Borromean windows of AAABB and its parts, in two-Yukawa wells

Particles move in the three-dimensional continuum at zero total momentum, with H = Σkᵢpᵢ² + gΣxᵢⱼ v(rᵢⱼ), p = −i∇ and v(r) = exp(−2r)/r − exp(−r)/r. Here k = ħ²/2m is 1 for A and 1/10 for B, and x is 0 for AA, 1 for AB and 0 for BB. Like particles are bosons. For AAB, ABB, AAAB, AABB and AAABB, numbered as written, bound the critical g above which H has negative spectrum. Which can be bound while none of their parts is?

Bounds are rounded outwards (lower ones down, upper ones up), which can only narrow a proved window. The table's ratios come from the printed bounds, and are also rounded outwards.

Counting nodes at zero energy shows that p² + gv first binds at g₀ ∈ [2.9232, 2.9233]. So a pair binds at g₀(kᵢ + kⱼ)/x, which is in [3.215, 3.216] for AB.
If the kinetic energy T is at least Σaᵢⱼpᵢⱼ², with each pᵢⱼ conjugate to rᵢⱼ, then H ≥ 0 for g ≤ g₀ min(a/x). The naive shares (kᵢ + kⱼ)/(number of bodies − 1) drop each pair's overall motion, and Hall and Post's (kᵢ + kⱼ)(mᵢ + mⱼ)/Σm do not. Better still, take a simplex with squared edges Dᵢⱼ, put (Dⱼₗ − Dᵢₗ)/2Dᵢⱼ of each spectator's pₗ into pᵢⱼ, match T whenever pᵢ = −pⱼ and the rest vanish, and tune D until a is nearly proportional to x. Shares and their equations are exact rationals, used unrounded, and decimals of a/x are rounded down. In the other direction, a trial state has negative energy above g = ⟨T⟩/⟨−Σxv⟩.

AAB. For AB, the naive a/x = 11/20 gives 1.607, and Hall and Post's 1.008 gives 2.946. Edges D₁₂ = 61 and D₁₃ = 32 give p₁₂ = (p₁ − p₂)/2 and p₁₃ = (p₁ − p₃)/2 − (29/64)p₂. Matching needs
a₁₂ + 1.8169 a₁₃ ≈ 2
(1/4) a₁₂ + 1.0022 a₁₃ ≈ 1.1
so T ≈ 0.01060 p₁₂² + 1.095 (p₁₃² + p₂₃²). Now a/x ≥ 1.094, and nothing binds up to 3.197. A Gaussian with ⟨r²⟩ ≈ (15.8, 8.26) has ⟨T⟩ ≤ 0.5983 and ⟨Σxv⟩ ≤ −0.1223, so its energy is negative from g = 4.893.

ABB. For AB, the naive a/x = 11/20 gives 1.607, and Hall and Post's 0.5761 gives 1.684. Edges D₁₂ = 14 and D₂₃ = 10 give p₁₂ = (p₁ − p₂)/2 − (1/7)p₃ and p₂₃ = (p₂ − p₃)/2. Matching needs
1.4133 a₁₂ + (1/4) a₂₃ ≈ 1.1
(25/98) a₁₂ + a₂₃ = 0.2
so T ≈ 0.7781 (p₁₂² + p₁₃²) + 0.001512 p₂₃². Now a/x ≥ 0.7780, and nothing binds up to 2.274. A Gaussian with ⟨r²⟩ ≈ (8.26, 5.92) has ⟨T⟩ ≤ 0.4247 and ⟨Σxv⟩ ≤ −0.1223, so its energy is negative from g = 3.473.

AAAB. For AB, the naive a/x = 11/30 gives 1.071, and Hall and Post's 0.9307 gives 2.720. Edges D₁₂ = 63 and D₁₄ = 33 give p₁₂ = (p₁ − p₂)/2 and p₁₄ = (p₁ − p₄)/2 − (5/11)(p₂ + p₃). Matching needs
(3/2) a₁₂ + (441/242) a₁₄ = 2
(1/2) a₁₂ + (243/242) a₁₄ = 11/10
so T = (1/160) (p₁₂² + p₁₃² + p₂₃²) + (1573/1440) (p₁₄² + p₂₄² + p₃₄²). Now a/x ≥ 1.092, and nothing binds up to 3.192. A Gaussian with ⟨r²⟩ ≈ (15.8, 8.26) has ⟨T⟩ ≤ 0.8958 and ⟨Σxv⟩ ≤ −0.1835, so its energy is negative from g = 4.882.

AABB. For AB, the naive a/x = 11/30 gives 1.071, and Hall and Post's 11/20 gives 1.607. Edges D₁₂ = 98, D₁₃ = 58 and D₃₄ = 31 give p₁₂ = (p₁ − p₂)/2, p₁₃ = (p₁ − p₃)/2 − (10/29)p₂ − (27/116)p₄ and p₃₄ = (p₃ − p₄)/2. Matching needs
a₁₂ + 2.8549 a₁₃ ≈ 2
(1/4) a₁₂ + 1.5736 a₁₃ + (1/4) a₃₄ ≈ 1.1
0.2857 a₁₃ + a₃₄ ≈ 0.2
so T ≈ 0.008408 p₁₂² + 0.6976 (p₁₃² + p₁₄² + p₂₃² + p₂₄²) + 0.0007164 p₃₄². Now a/x ≥ 0.6975, and nothing binds up to 2.038. A Gaussian with ⟨r²⟩ ≈ (14.0, 8.26, 4.42) has ⟨T⟩ ≤ 0.7622 and ⟨Σxv⟩ ≤ −0.2447, so its energy is negative from g = 3.115.

AAABB. For AB, the naive a/x = 11/40 gives 0.803, and Hall and Post's 0.5260 gives 1.537. Edges D₁₂ = 144, D₁₄ = 83 and D₄₅ = 37 give p₁₂ = (p₁ − p₂)/2, p₁₄ = (p₁ − p₄)/2 − (61/166)(p₂ + p₃) − (23/83)p₅ and p₄₅ = (p₄ − p₅)/2. Matching needs
(3/2) a₁₂ + 3.0100 a₁₄ ≈ 2
(1/2) a₁₂ + 1.6554 a₁₄ + (1/4) a₄₅ ≈ 1.1
0.2981 a₁₄ + a₄₅ ≈ 0.2
so T ≈ 0.001332 (p₁₂² + p₁₃² + p₂₃²) + 0.6638 (p₁₄² + p₁₅² + p₂₄² + p₂₅² + p₃₄² + p₃₅²) + 0.002137 p₄₅². Now a/x ≥ 0.6637, and nothing binds up to 1.940. A Gaussian with ⟨r²⟩ ≈ (14.3, 8.26, 3.70) has ⟨T⟩ ≤ 1.088 and ⟨Σxv⟩ ≤ −0.3671, so its energy is negative from g = 2.964.

Sums of correlated Gaussians (their number and time in brackets) give upper bounds. A cluster also has negative spectrum once any part of it does, which gives the better upper bound 3.216 for AAB (from AB) and 3.216 for AAAB (from AB). The last column is the critical g relative to the g at which one of the cluster's pairs first binds, so it is at most 1.
cluster | critical g ≥ | ≤, small basis | ≤, large basis | ratio
AAB | 3.197 | 3.231 (8, 0.1 s) | 3.218 (32, 1.2 s) | [0.994, 1.000]
ABB | 2.274 | 2.716 (8, 0.2 s) | 2.708 (32, 1.3 s) | [0.707, 0.843]
AAAB | 3.192 | 3.243 (6, 0.3 s) | 3.221 (28, 5.4 s) | [0.992, 1.000]
AABB | 2.038 | 2.487 (10, 0.5 s) | 2.479 (48, 14 s) | [0.633, 0.772]
AAABB | 1.940 | 2.380 (6, 0.9 s) | 2.363 (28, 27 s) | [0.603, 0.735]
For AAB no window below the pair's 3.215 is proved. ABB is bound with no bound part for 2.708 < g ≤ 3.215. For AAAB no window below the pair's 3.215 is proved. AABB has negative spectrum before any pair does, but ABB is only excluded up to 2.274, so which of them binds first is undecided. AAABB has negative spectrum before any pair does, but AABB is only excluded up to 2.038, so which of them binds first is undecided.